Bazley's bounds for two particles in a three-dimensional trap, with dipolar repulsion

Two particles in ℝ³ have H = ½(p₁² + p₂² + r₁² + r₂²) + V in oscillator units, with V = 50/r³ at distance r. E is the lowest level with relative angular momentum 4 (as for bosons) and an unexcited centre of mass.

Bounds are rounded outwards (lower ones down, upper ones up). Gaps come from the printed numbers.

Write the state as f(r) times the free r⁴ exp(−r²/4). On f, H = 7 + K + V, and means ⟨…⟩ have the weight r¹⁰ exp(−r²/2). Here Krᵏ = k rᵏ − k(k + 9) rᵏ⁻², so Kr² = −22 + 2r² and Kr⁴ = −52r² + 4r⁴. ⟨Krᵏ⟩ = 0 and ⟨r⟩ = μ = (256/63)√(2/π) ≈ 3.242198 give ⟨r⁻³⟩ = (1/80)μ, ⟨r⁻¹⟩ = (1/10)μ, ⟨r²⟩ = 11, ⟨r³⟩ = 12μ, ⟨r⁴⟩ = 143, ⟨r⁵⟩ = 168μ, ⟨r⁶⟩ = 2145, ⟨r⁷⟩ = 2688μ, ⟨r⁸⟩ = 36465, ⟨r⁹⟩ = 48384μ and ⟨r¹¹⟩ = 967680μ.

K has eigenfunctions f₀ = 1, f₁ = 1 − (1/11)r² and f₂ = 1 − (2/11)r² + (1/143)r⁴, at 0, 2 and 4, and ⟨f₁²⟩ = ⟨1 − (2/11)r² + (1/121)r⁴⟩ = 1 − 2 + 13/11 = 2/11 and ⟨f₂²⟩ = ⟨1 − (4/11)r² + (74/1573)r⁴ − (4/1573)r⁶ + (1/20449)r⁸⟩ = 1 − 4 + 74/11 − 60/11 + 255/143 = 8/143. If P projects on the first n, Schwarz's inequality gives Bazley's V ≥ P(PV⁻¹P)⁻¹P. K plus this smaller operator is an n × n matrix with all other levels untouched, so its levels are lower bounds. V⁻¹ = r³/50 needs
⟨f₀|r³|f₀⟩ = ⟨r³⟩ = 12μ
⟨f₀|r³|f₁⟩ = ⟨r³ − (1/11)r⁵⟩ = 12μ − (168/11)μ = −(36/11)μ
⟨f₁|r³|f₁⟩ = ⟨r³ − (2/11)r⁵ + (1/121)r⁷⟩ = 12μ − (336/11)μ + (2688/121)μ = (444/121)μ
⟨f₀|r³|f₂⟩ = ⟨r³ − (2/11)r⁵ + (1/143)r⁷⟩ = 12μ − (336/11)μ + (2688/143)μ = (36/143)μ
⟨f₁|r³|f₂⟩ = ⟨r³ − (3/11)r⁵ + (37/1573)r⁷ − (1/1573)r⁹⟩ = 12μ − (504/11)μ + (99456/1573)μ − (48384/1573)μ = −(2124/1573)μ
⟨f₂|r³|f₂⟩ = ⟨r³ − (4/11)r⁵ + (74/1573)r⁷ − (4/1573)r⁹ + (1/20449)r¹¹⟩ = 12μ − (672/11)μ + (198912/1573)μ − (193536/1573)μ + (967680/20449)μ = (33708/20449)μ.
Normalized, V⁻¹ ≈ [[0.7781, −0.4977, 0.06902], [−0.4977, 1.309, −0.8682], [0.06902, −0.8682, 1.911]], which is inverted before rounding.
n = 1 gives the level 50/(12μ) ≈ 1.285 < 2, so E − 7 ≥ 1.285.
For n = 2, inverting and adding K gives [[1.6982, 0.6458], [0.6458, 3.0098]], with lowest eigenvalue 2.354 − √(0.6558² + 0.6458²) ≈ 1.434 < 4, so E − 7 ≥ 1.433.
For n = 3, inverting and adding K gives [[1.860, 0.949, 0.364], [0.949, 3.578, 0.683], [0.364, 0.683, 4.820]], with lowest eigenvalue 1.438 < 6, so E − 7 ≥ 1.437.

From above, ⟨1/r³ − (1/11)/r⟩ = (1/80)μ − (1/110)μ = (3/880)μ and ⟨1/r³ − (2/11)/r + (1/121)r⟩ = (1/80)μ − (1/55)μ + (1/121)μ = (5/1936)μ give the Ritz matrix [[2.0264, 1.2961], [1.2961, 4.3027]], with lowest eigenvalue 3.16455 − √(1.13815² + 1.2961²) ≈ 1.440. Here are the bounds on E − 7, with gaps relative to V's shift of this level, about 1.44.
n | lower | upper | gap
1 | 1.285 | 2.027 | 52%
2 | 1.4335 | 1.4397 | 0.43%
4 | 1.43807 | 1.43819 | 0.0083%
8 | 1.438108 | 1.438138 | 0.0021%
16 | 1.43812732 | 1.43812826 | 6.5×10⁻⁵%
32 | 1.4381280607 | 1.4381280639 | 2.2×10⁻⁷%
Inner projections and Rayleigh–Ritz on 12 powers of r, odd ones included (50 ms), give 1.43812806276 ≤ E − 7 ≤ 1.43812806367. Altogether 8.43812806276 ≤ E ≤ 8.43812806367.